What does it cost to align the spins of Fe⁶⁺?

Fe⁶⁺ (calcium-like iron) has 20 electrons and a fixed nucleus, with H = Σᵢ(−½∇ᵢ² − 26/rᵢ) + W (continuum, nonrelativistic, atomic units), where W sums 1/rᵢⱼ over 190 pairs. Bound the lowest energy E(S) at total spin S = 0, 2, 3, 4, 5, 6, 8, 9 and 10, and compare it with the ground state's, E₀.

Bounds, including those on the percentage cost of full polarization, are rounded outwards (lower ones down, upper ones up). Gaps and percentages come from the printed numbers.

The Hartree–Fock determinant [Ar] 3d² ³F gives E₀ ≤ −1252.2. A multiplet of spin S or more has a component with 10 + S electrons up and 10 − S down, which fill levels separately. Without W, shell n holds n² of each at −338/n²:

S | up, by shell | down, by shell | Σ 1/(2n²) | E(S) ≥
0 | 1 + 4 + 5 | 1 + 4 + 5 | 23/9 | −1727.6
2 | 1 + 4 + 7 | 1 + 4 + 3 | 23/9 | −1727.6
3 | 1 + 4 + 8 | 1 + 4 + 2 | 23/9 | −1727.6
4 | 1 + 4 + 9 | 1 + 4 + 1 | 23/9 | −1727.6
5 | 1 + 4 + 9 + 1 | 1 + 4 | 81/32 | −1711.2
6 | 1 + 4 + 9 + 2 | 1 + 3 | 39/16 | −1647.8
8 | 1 + 4 + 9 + 4 | 1 + 1 | 9/4 | −1521.0
9 | 1 + 4 + 9 + 5 | 1 | 69/32 | −1457.7
10 | 1 + 4 + 9 + 6 | 0 | 27/16 | −1140.8

This already excludes S = 10 for the ground state. Smearing the 20 electrons to Gaussians of width s lowers their repulsion, and their difference from a screening charge (charges q shaped like exp(−r²/a²)) has a positive Coulomb energy. Dropping that square gives Onsager's inequality W ≥ Σᵢu(rᵢ) − D, with u(r) = maxₛ[Σq erf(r/√(a² + s²))/r − 1/(√(2π)s)] and D = ΣΣqq′/√(π(a² + a′²)). That leaves independent electrons, whose lowest levels we add up. In −½∇² − 26/r + u with no condition on the spin, (q, a) = (1.8, 0.06), (6, 0.18), (5.2, 0.46), (7, 0.81) gives D ≤ 425.90 and, per electron, the lower bounds 1s² −266.91, 2s² −36.47, 2p⁶ −32.73, 3s² −8.26, 3p⁶ −7.05, 3d² −4.98, so E₀ ≥ −871.92 − 425.90 ≥ −1297.9.

Refitting the screening for each S, and taking a determinant of that spin, brackets each excitation energy:

S | determinant | E(S) ≤ | E(S) ≥ | E(S) − E₀
0 | [Ar] 3d² | −1252.1 | −1297.9 | 0 to 45.8
2 | [Ne] 3s² 3p⁵ 3d³ | −1250.4 | −1295.8 | 0 to 47.5
3 | [Ne] 3s² 3p⁴ 3d⁴ | −1248.7 | −1293.6 | 0 to 49.2
4 | [Ne] 3s² 3p³ 3d⁵ | −1247.2 | −1291.5 | 0 to 50.7
5 | [Ne] 3s 3p³ 3d⁵ 4s | −1243.1 | −1286.3 | 0 to 54.8
6 | 1s² 2s² 2p⁵ 3s 3p³ 3d⁵ 4s 4p | −1214.4 | −1254.8 | 0 to 83.5
8 | 1s² 2s² 2p³ 3s 3p³ 3d⁵ 4s 4p³ | −1151.9 | −1186.0 | 66.2 to 146.0
9 | 1s² 2s 2p³ 3s 3p³ 3d⁵ 4s 4p³ 4d | −1114.7 | −1145.2 | 107.0 to 183.2
10 | 1s 2s 2p³ 3s 3p³ 3d⁵ 4s 4p³ 4d² | −840.7 | −862.2 | 390.0 to 457.2

Here are the certificates for four of these rows. For S = 6, (q, a) = (1.9, 0.061), (5.5, 0.19), (7.9, 0.51), (4.6, 1.2) and D ≤ 388.29 (the unrounded sum of self-energies near 23.6, 63.5, 48.8, 7.03 and cross terms near 59.1, 33.0, 8.21, 90.1, 23.5, 31.4). For S = 8, (q, a) = (1.8, 0.061), (3.9, 0.18), (8.4, 0.5), (5.8, 1.3) and D ≤ 334.61 (the unrounded sum of self-energies near 21.2, 33.7, 56.3, 10.3 and cross terms near 41.7, 33.9, 9.05, 69.6, 19.4, 39.5). For S = 9, (q, a) = (1.7, 0.062), (3.2, 0.17), (8.4, 0.49), (6.6, 1.3) and D ≤ 311.41 (the unrounded sum of self-energies near 18.6, 24.0, 57.4, 13.4 and cross terms near 33.9, 32.6, 9.73, 58.5, 18.2, 45.0). For S = 10, (q, a) = (1.2, 0.083), (3.3, 0.2), (8.1, 0.49), (7.3, 1.3) and D ≤ 274.39 (the unrounded sum of self-energies near 6.92, 21.7, 53.4, 16.4 and cross terms near 20.6, 22.1, 7.59, 57.0, 20.7, 48.0). Lower bounds on the filled levels:

subshell | S = 6 | S = 8 | S = 9 | S = 10
1s | 1↑ 1↓ −270.91 | 1↑ 1↓ −277.77 | 1↑ 1↓ −281.19 | 1↑ −290.71
2s | 1↑ 1↓ −38.83 | 1↑ 1↓ −42.78 | 1↑ −44.63 | 1↑ −47.52
2p | 3↑ 2↓ −35.36 | 3↑ −39.78 | 3↑ −41.86 | 3↑ −45.42
3s | 1↑ −9.29 | 1↑ −10.65 | 1↑ −11.30 | 1↑ −12.13
3p | 3↑ −8.11 | 3↑ −9.52 | 3↑ −10.22 | 3↑ −11.14
3d | 5↑ −6.02 | 5↑ −7.53 | 5↑ −8.30 | 5↑ −9.17
4s | 1↑ −3.44 | 1↑ −3.81 | 1↑ −3.99 | 1↑ −4.21
4p | 1↑ −3.04 | 3↑ −3.41 | 3↑ −3.59 | 3↑ −3.82
4d | empty | empty | 1↑ −2.91 | 2↑ −3.10

So E(6) ≥ −866.48 − 388.29 ≥ −1254.8, E(8) ≥ −851.34 − 334.61 ≥ −1186.0, E(9) ≥ −833.72 − 311.41 ≥ −1145.2 and E(10) ≥ −587.76 − 274.39 ≥ −862.2. As −1186.0 > −1252.2, every ground state of Fe⁶⁺ has S ≤ 7. S = 6 is not excluded: its determinant is 37.8 above the best one, but its gap is 40.4. Between neighbouring rows the bounds prove E(6) < E(8), E(8) < E(9) and E(9) < E(10).

Each gap, split by evaluating the steps in the determinant, against its exchange energy X (uncertified):

S | gap | smearing loss | dropped square | the rest | X | gap/X
0 | 45.8 | 20.4 | 24.7 | 0.7 | 51.0 | 0.90
2 | 45.4 | 20.1 | 24.6 | 0.7 | 51.2 | 0.89
3 | 44.9 | 19.8 | 24.4 | 0.7 | 51.5 | 0.87
4 | 44.3 | 19.5 | 24.3 | 0.5 | 51.9 | 0.85
5 | 43.2 | 18.9 | 23.7 | 0.6 | 51.9 | 0.83
6 | 40.4 | 17.7 | 22.1 | 0.6 | 49.9 | 0.81
8 | 34.1 | 14.9 | 18.7 | 0.5 | 47.1 | 0.72
9 | 30.5 | 13.3 | 16.7 | 0.5 | 46.6 | 0.65
10 | 21.5 | 7.9 | 13.2 | 0.4 | 40.9 | 0.53

From S = 0 to 10 the antiparallel pairs, which no Fermi hole keeps apart, go from 100 to 0, and the smearing loss from 40% to 19% of X. Full polarization costs between 31.1% and 35.3% of the total binding energy.